Boundary terms in a cluster bound for the Hubbard model of poly(2,6-naphthylene)

An infinite chain of C10H6 units is modelled by one π orbital on each of the sites A, B, C, D, E, F, G, L, M, O (carbon). Each cell's bonds, with the far end's cell offset in brackets, are of seven types:
  α: A–B, G–L, with t = 2.4
  β: A–F, E–G, with t = 2.4
  γ: B–C, L–M, with t = 2.4
  δ: C–D, M–O, with t = 2.4
  ζ: D–E, F–O, with t = 2.4
  θ: E–F, with t = 2.4
  ι: L–B(1), with t = 2.2
Coordination numbers are 2 for A, C, D, G, M and O, and 3 for B, E, F and L.

  H = −Σ_bonds t T_ij + Σ_sites (U/2) q_i²,

with T_ij = Σ_σ (c†_iσ c_jσ + h.c.) and q_i = n_i − 1. Here U = 5. Energies are in eV. There is n = 1 electron per site, and e is the ground-state energy per site.

Take the clusters I = A0 B0 C0 D0 E0 F0 and II = E0 G0 L0 M0 O0 B1, with sites numbered 1 to 6 in that order. Sites are named by position, so B1 is site B of cell 1. Which equalities between the means of equivalent operators raise their lower bound on e most, starting from equal weights?

Bounds are rounded outwards (lower ones down, upper ones up). Gaps and percentages come from the printed numbers.

Averaging a ground state over the lattice's symmetries keeps its energy and gives equivalent terms equal means. The equivalent sites are A ~ G, B ~ L, C ~ M, D ~ O and E ~ F. So if a cluster operator h has the same total coefficient, for each type of term, as one cell of H, then 10e = ⟨h⟩, which is at least the lowest level λ of h over all sectors of particle number and Sᶻ. Particle–hole symmetry makes a chemical potential unnecessary. A cluster's means refer to the lowest state of h, or to a mixture if there are several. Cluster I has the bonds α 12, β 16, γ 23, δ 34, ζ 45, θ 56. Cluster II has the bonds α 23, β 12, γ 34, δ 45, ι 36. Equal weights on all their symmetric copies give
  h on I = −2.4(T_12 + T_16 + T_23 + T_34 + T_56) − 4.8 T_45 + 2.5(q_1² + q_3² + q_4²) + (5/3)(q_2² + q_5² + q_6²),
  h on II = −2.4(T_12 + T_23 + T_34 + T_45) − 2.2 T_36 + 2.5(q_2² + q_4² + q_5²) + (5/3)(q_1² + q_3² + q_6²),
and, adding the two λ, e ≥ −2.8387. The largest sector has 400 states. Some of the means that should agree are (uncertified)
  q_1² in I 0.371, q_2² in II 0.347;
  q_2² in I 0.386, q_3² in II 0.397, q_6² in II 0.318;
  q_3² in I 0.357, q_4² in II 0.324;
  q_4² in I 0.415, q_5² in II 0.277;
  q_5² in I 0.427, q_6² in I 0.377, q_1² in II 0.316;
  T_12 in I 1.130, T_23 in II 0.798;
  T_16 in I 1.464, T_12 in II 1.688;
  T_23 in I 1.464, T_34 in II 0.800;
  T_34 in I 0.918, T_45 in II 1.628.

Upper bounds come from trial states. Uncorrelated sites, filled at random so as to minimize just the on-site terms, have energy 0. A Hartree–Fock state with no appreciable local spins and about equal densities on equivalent sites gives e ≤ −2.1132. Matrix-product states of bond dimension 16, 40 and 100 give e ≤ −2.2014, −2.2727 and −2.2796. A gap is the distance from a lower bound to −2.2796, relative to the energy 2.2796 gained over the uncorrelated sites.

If operators O₁ and O₂ are equivalent in the lattice, a multiple of O₁ − O₂ may be added to h, and the best one forces ⟨O₁⟩ = ⟨O₂⟩. We write X_ij = Σ_σ (c†_iσ c_jσ + h.c.)(n_i,−σ − ½) and Y_ij = Σ_σ (c†_iσ c_jσ + h.c.)(n_i,−σ − n_j,−σ)². For the five types of operator whose means disagree most, among simple ones on up to three orbitals, imposing just the most violated relation gives
  Y_45 in II − Y_34 in I, with mean 0.917: e ≥ −2.7703;
  T_45 in II − T_34 in I, with mean 0.710: e ≥ −2.7902;
  Y_23 in I − Y_34 in II, with mean 0.673: e ≥ −2.8028;
  T_23 in I − T_34 in II, with mean 0.664: e ≥ −2.7985;
  T_14 in II − T_36 in I, with mean 0.603: e ≥ −2.8109.
Each step below makes such trials and keeps the best, reoptimizing all coefficients. An arrow is a translation, and ~ another symmetry.
step | O₁ | O₂ | their sites | ⟨O₁⟩, ⟨O₂⟩ before | both after | lower bound | its rise as a share of the starting gap
1 | Y_45 in II | Y_34 in I | M0 O0 ~ C0 D0 | 1.498, 0.581 | 0.883 | −2.7703 | 12%
2 | q_4² T_12 in I | q_5² T_23 in II | D0 A0 B0 ~ O0 G0 L0 | 0.529, 0.121 | 0.372 | −2.7200 | 9.0%
3 | T_25 in II | T_14 in I | G0 O0 ~ A0 D0 | −0.045, −0.457 | −0.355 | −2.7096 | 1.9%
4 | q_3² in II | q_6² in II | L0 ~ B1 | 0.430, 0.268 | 0.399 | −2.6984 | 2.0%
5 | T_14 in II | T_36 in I | E0 M0 ~ C0 F0 | −0.315, −0.664 | −0.516 | −2.6854 | 2.3%
6 | Y_23 in I | Y_34 in II | B0 C0 ~ L0 M0 | 1.091, 0.853 | 0.941 | −2.6774 | 1.4%
7 | q_3² T_12 in II | q_2² T_16 in I | L0 E0 G0 ~ B0 A0 F0 | 0.627, 0.498 | 0.580 | −2.6738 | 0.6%
8 | X_64 in I | X_15 in II | F0 D0 ~ E0 O0 | 0.061, −0.033 | 0.034 | −2.6693 | 0.8%
9 | X_46 in I | X_51 in II | D0 F0 ~ O0 E0 | 0.031, −0.053 | 0.006 | −2.6652 | 0.7%

At step 2 the largest mismatch, 0.519 between Y_12 in II and Y_16 in I, would have gained 0.0233, against 0.0503 for the one kept. Steps 1, 2, 3, 5, 6, 7, 8 and 9 bring in operators that h did not contain. Rounded to three decimals, the final certificate adds to h
  0.979(Y_45 in II − Y_34 in I) + 1.325(q_4² T_12 in I − q_5² T_23 in II) + 1.185(T_25 in II − T_14 in I) + 0.992(q_3² in II − q_6² in II) + 1.314(T_14 in II − T_36 in I) + 0.778(Y_23 in I − Y_34 in II) + 0.545(q_3² T_12 in II − q_2² T_16 in I) + 1.061(X_64 in I − X_15 in II) + 0.95(X_46 in I − X_51 in II).
With 0, 1, 2, … electrons the lowest levels are about 12.50, 3.21, −5.32, −9.24, −12.44, −14.51, −15.539, −14.51, −12.44, −9.24, −5.32, 3.21, 12.50 on I; 12.50, 5.04, −1.48, −6.83, −10.53, −11.113, −11.113, −11.113, −10.53, −6.83, −1.48, 5.04, 12.50 on II. The proved minima give e ≥ [−15.5388 − 11.1130]/10 ≥ −2.6652.

Optimizing the weights of H's terms imposes 11 relations and gives −2.6529. Whole families, with S_i the spin at i, P_ij = c†_i↑ c†_i↓ c_j↓ c_j↑ + h.c., S_ij = ½ c†_i σ c_j + h.c. (σ being the Pauli matrices) and R_kij = c†_k↑ c†_k↓ (c_i↓ c_j↑ + c_j↓ c_i↑) + h.c., add to that:
family | more relations | lower bound | share of that gap closed
+ X_ij | 8 | −2.6496 | 0.9%
+ q_k² S_i·S_j | 30 | −2.6499 | 0.8%
+ S_i·S_j | 10 | −2.6502 | 0.7%
+ q_k² T_ij | 18 | −2.6503 | 0.7%
+ P_ij | 10 | −2.6507 | 0.6%
+ R_kij | 12 | −2.6508 | 0.6%
+ q_i q_j | 10 | −2.6510 | 0.5%
+ q_k T_ij | 12 | −2.6510 | 0.5%
+ S_k·S_ij | 12 | −2.6511 | 0.5%
+ T_ij | 2 | −2.6520 | 0.2%
+ Y_ij | 6 | −2.6525 | 0.1%
+ q_i² q_j² | 10 | −2.6527 | 0.1%
+ the families on up to two orbitals together | 56 | −2.6496 | 0.9%
The first eight families' largest mismatches at the optimized weights are X_26 in I 0.054 against X_31 in II 0.013; q_2² S_1·S_6 in I −0.113 against q_3² S_1·S_2 in II −0.125; S_3·S_4 in II −0.237 against S_2·S_3 in I −0.257; q_3² T_12 in II 0.605 against q_2² T_16 in I 0.586; P_46 in I −0.007 against P_15 in II −0.023; R_326 in I −0.125 against R_413 in II −0.147; q_4 q_6 in I −0.007 against q_1 q_5 in II −0.023; q_4 T_13 in II 0.147 against q_3 T_26 in I 0.125.
The last row took 2 s from a warm start, and the nine chosen relations reach 92% of its gain over their starting point.

The gap 0.3700 of the best bound splits among the terms of H by the difference of their uncertified means:
term | coefficient per site | mean in the bound | in the best trial state | part of the gap
q_i² on A and G | 0.5 | 0.376 | 0.352 | −0.012
q_i² on D and O | 0.5 | 0.370 | 0.350 | −0.010
T_ij on α bonds | −0.48 | 1.029 | 1.291 | −0.126
T_ij on β bonds | −0.48 | 1.593 | 1.066 | 0.253
T_ij on γ bonds | −0.48 | 1.298 | 1.069 | 0.110
T_ij on δ bonds | −0.48 | 1.271 | 1.385 | −0.055
T_ij on ζ bonds | −0.48 | 1.386 | 1.028 | 0.172
T_ij on θ bonds | −0.24 | 0.920 | 1.018 | −0.024
T_ij on ι bonds | −0.22 | 0.966 | 0.659 | 0.068
Three smaller terms, not listed, make up −0.006.

Result: −2.6496 ≤ e ≤ −2.2796 eV, a gap of 16%. The lower bound comes from adding the family X_ij, by a separate certificate that is not shown. The best mean-field energy found, −2.1132, is too high by 0.1664 to 0.5364.